Choosing moments to bound the energy of a C₁₄H₁₄ hydrocarbon with one hexagon in the Hubbard model

The molecule is C₁₄H₁₄, with the SMILES C=CC=CC(=C)C(=C)c1ccccc1. Its 14 carbons, numbered in that order, have one π orbital each, and the 14 bonds are 1–2–3–4–5–6, 7–8, 9–10–11–12–13–14, 5–7, 7–9 and 9–14. The Hamiltonian is H = −t Σ hᵢⱼ + U Σ nᵢ↑nᵢ↓, where hᵢⱼ = Σσ (c†ᵢσ cⱼσ + h.c.) hops along a bond. Here t = 1 and U = 1, so energies are in units of t.

E₀ is the lowest energy of this finite lattice model with 14 π electrons. Which of nine families of constraints raise a lower bound on it most?

Bounds are rounded outwards (lower ones down, upper ones up). Unless stated otherwise, gaps and percentages come from the printed numbers.

The Hückel levels are ±2.270, ±1.897, ±1.543, ±1.131, ±1, ±0.650 and ±0.410, so 14 free electrons close a shell below a gap of 0.820, at a total of −17.80. With the interaction, the best determinant found gives E₀ ≤ −14.30009, and a matrix-product state of bond dimension 200 gives E₀ ≤ −14.58302. Their difference, 0.28293, serves as the correlation energy.

A ground state makes the matrix ⟨A†B⟩ positive semidefinite for A, B in any list of operators, and has ⟨A†(Σnᵢ − 14)⟩ = 0, so the least ⟨H⟩ under these conditions is a lower bound. The first list has 1, cᵢσ, nᵢ, nᵢ↑nᵢ↓, cᵢ↑cᵢ↓, the spins Sᵢ and their adjoints. Averaging over spin rotations, particle–hole conjugation and the symmetry (10↔14, 11↔13) leaves 325 unknown moments, and the bound is −17.80010, which up to rounding is no better than dropping the interaction. No state has the optimal moments found. They make atom 2 empty, single and double with probabilities p₀ = 0.000, p₁ = 1.000 and p₂ = 0.000, for which Cauchy–Schwarz limits √(⟨h₁₂⟩² + ⟨h₂₃⟩²) to √(8p₁)(√p₀ + √p₂) = 0.00, yet they have √(1.747² + 0.959²) = 1.99.

At atom 5 the equations of motion are
  [c₅↑, H] = −c₄↑ − c₆↑ − c₇↑ + n₅↓c₅↑,
  [n₅↓c₅↑, H] = n₅↓c₅↑ − (n₅↓c₄↑ − S⁻₅c₄↓ + c†₄↓c₅↑c₅↓) − (n₅↓c₆↑ − S⁻₅c₆↓ + c†₆↓c₅↑c₅↓) − (n₅↓c₇↑ − S⁻₅c₇↓ + c†₇↓c₅↑c₅↓).
They suggest some of these nine candidates, each taken together with adjoints, spin-rotated images and i ↔ j:
- Hubbard operators: nᵢ↓cᵢ↑ on the 14 atoms
- bond hops: c†ᵢσ cⱼσ′ on the 14 bonds
- spin-dressed electrons: Sᶻᵢcⱼ↑ + S⁻ᵢcⱼ↓ on the 14 bonds
- pair-dressed holes: c†ⱼ↓cᵢ↑cᵢ↓ on the 14 bonds
- spin-3/2 operators: S⁺ᵢcⱼ↓ on the 14 bonds
- assisted hops: Σσ (nᵢ,−σ − ½)c†ᵢσ cⱼσ on the 14 bonds
- distant spin dressings: Sᶻᵢcₖ↑ + S⁻ᵢcₖ↓ on the 17 pairs i, k two bonds apart
- distant charge dressings: nᵢcₖ↑ on the 17 pairs i, k two bonds apart
- two-site density matrices: ρ ⪰ 0 on the 14 bonds

Each round tries every candidate left. The table gives the share of the remaining gap that it closes, and the best is kept. A row ends when its family is kept, and too large means over 3500 moments. We stop after six rounds. Figures for sets whose bounds aren't printed use unrounded values.

candidate | round 1 | round 2 | round 3 | round 4 | round 5 | round 6
Hubbard operators | 95%
bond hops | 83% | 0% | 9% | 5% | 22%
spin-dressed electrons | 0% | 58%
pair-dressed holes | 53% | 14% | 10% | 7%
spin-3/2 operators | 0% | 0% | 11% | 0.3% | 0.2% | 0.3%
assisted hops | 42% | 0% | 0% | 0% | 3% | 8%
distant spin dressings | 0% | 34% | 48%
distant charge dressings | 0% | 13% | 12% | 5% | 17% | too large
two-site density matrices | 35% | 0% | 0% | 0% | 6% | 2%

round | added | moments | largest block | seconds for the kept set | E₀ ≥ | gap/correlation energy
1 | Hubbard operators | 424 | 24 | 0.2 | −14.75014 | 59%
2 | spin-dressed electrons | 763 | 46 | 0.6 | −14.65362 | 25%
3 | distant spin dressings | 1462 | 72 | 2.7 | −14.61999 | 13%
4 | pair-dressed holes | 2203 | 94 | 6.9 | −14.61754 | 12%
5 | bond hops | 2481 | 94 | 10 | −14.60983 | 9.5%
6 | assisted hops | 3141 | 94 | 18 | −14.60766 | 8.7%

The spin-dressed electrons work together with the Hubbard operators: they raise the bound by under 0.001 in round 1, but by 0.09652 in round 2. Once the Hubbard operators are in, the gain from bond hops falls from 2.685 to under 0.001. Leaving one family out of the final set multiplies its gap by 5.0 (Hubbard operators), 2.5 (spin-dressed electrons), 1.91 (distant spin dressings), 1.28 (pair-dressed holes), 1.36 (bond hops) and 1.09 (assisted hops).

Here are some uncertified moments of the optima found, beside the symmetry-averaged trial state's. Spin correlations are left out where the energy needn't fix them yet.

moment | round 1 | round 2 | round 6 | trial state
⟨n₁↑n₁↓⟩ | 0.163 | 0.180 | 0.189 | 0.192
⟨n₂↑n₂↓⟩ | 0.198 | 0.206 | 0.207 | 0.209
⟨n₃↑n₃↓⟩ | 0.184 | 0.198 | 0.207 | 0.209
⟨n₄↑n₄↓⟩ | 0.182 | 0.196 | 0.205 | 0.208
⟨n₅↑n₅↓⟩ | 0.203 | 0.214 | 0.215 | 0.217
⟨h₁₂⟩ | 1.665 | 1.688 | 1.700 | 1.708
⟨h₂₃⟩ | 0.990 | 0.966 | 0.948 | 0.940
⟨h₃₄⟩ | 1.500 | 1.532 | 1.558 | 1.566
⟨h₄₅⟩ | 0.920 | 0.904 | 0.887 | 0.877
⟨h₅₆⟩ | 1.520 | 1.547 | 1.561 | 1.577
⟨S₁·S₂⟩ | – | −0.359 | −0.356 | −0.357
⟨S₂·S₃⟩ | – | −0.133 | −0.109 | −0.103
⟨S₃·S₄⟩ | – | −0.306 | −0.296 | −0.296
⟨S₄·S₅⟩ | – | −0.117 | −0.094 | −0.088

The mean occupations per one-electron orbital, each rounded on its own, are:

level | round 1 | round 2 | round 6 | trial state
−2.270 | 1.994 | 1.992 | 1.991 | 1.991
−1.897 | 1.991 | 1.990 | 1.989 | 1.988
−1.543 | 1.987 | 1.986 | 1.985 | 1.985
−1.131 | 1.976 | 1.981 | 1.982 | 1.982
−1.000 | 1.970 | 1.977 | 1.980 | 1.984
−0.650 | 1.933 | 1.956 | 1.965 | 1.971
−0.410 | 1.854 | 1.909 | 1.936 | 1.950
0.410 | 0.146 | 0.091 | 0.064 | 0.050
0.650 | 0.067 | 0.044 | 0.035 | 0.029
1.000 | 0.030 | 0.023 | 0.020 | 0.016
1.131 | 0.024 | 0.019 | 0.018 | 0.018
1.543 | 0.013 | 0.014 | 0.015 | 0.015
1.897 | 0.009 | 0.010 | 0.011 | 0.012
2.270 | 0.006 | 0.008 | 0.009 | 0.009

With the multipliers checked in interval arithmetic, the families kept give −14.60766 ≤ E₀ ≤ −14.58302. For other values of U, here is the bracket with the first list and Hubbard operators, and the share of it that one more family closes.

U | 2 | 4 | 8 | 16
E₀ ≤ | −11.925 | −8.159 | −4.626 | −2.404
E₀ ≥ | −12.458 | −9.321 | −5.972 | −3.334
bond hops | 3% | 4% | 3% | 1%
spin-dressed electrons | 58% | 55% | 55% | 58%
pair-dressed holes | 11% | 8% | 5% | 2%
spin-3/2 operators | 0% | 0% | 0% | 0%
assisted hops | 0% | 0% | 0% | 0%
distant spin dressings | 32% | 26% | 19% | 11%
distant charge dressings | 9% | 4% | 1% | 0.1%
two-site density matrices | 0% | 0% | 0% | 0%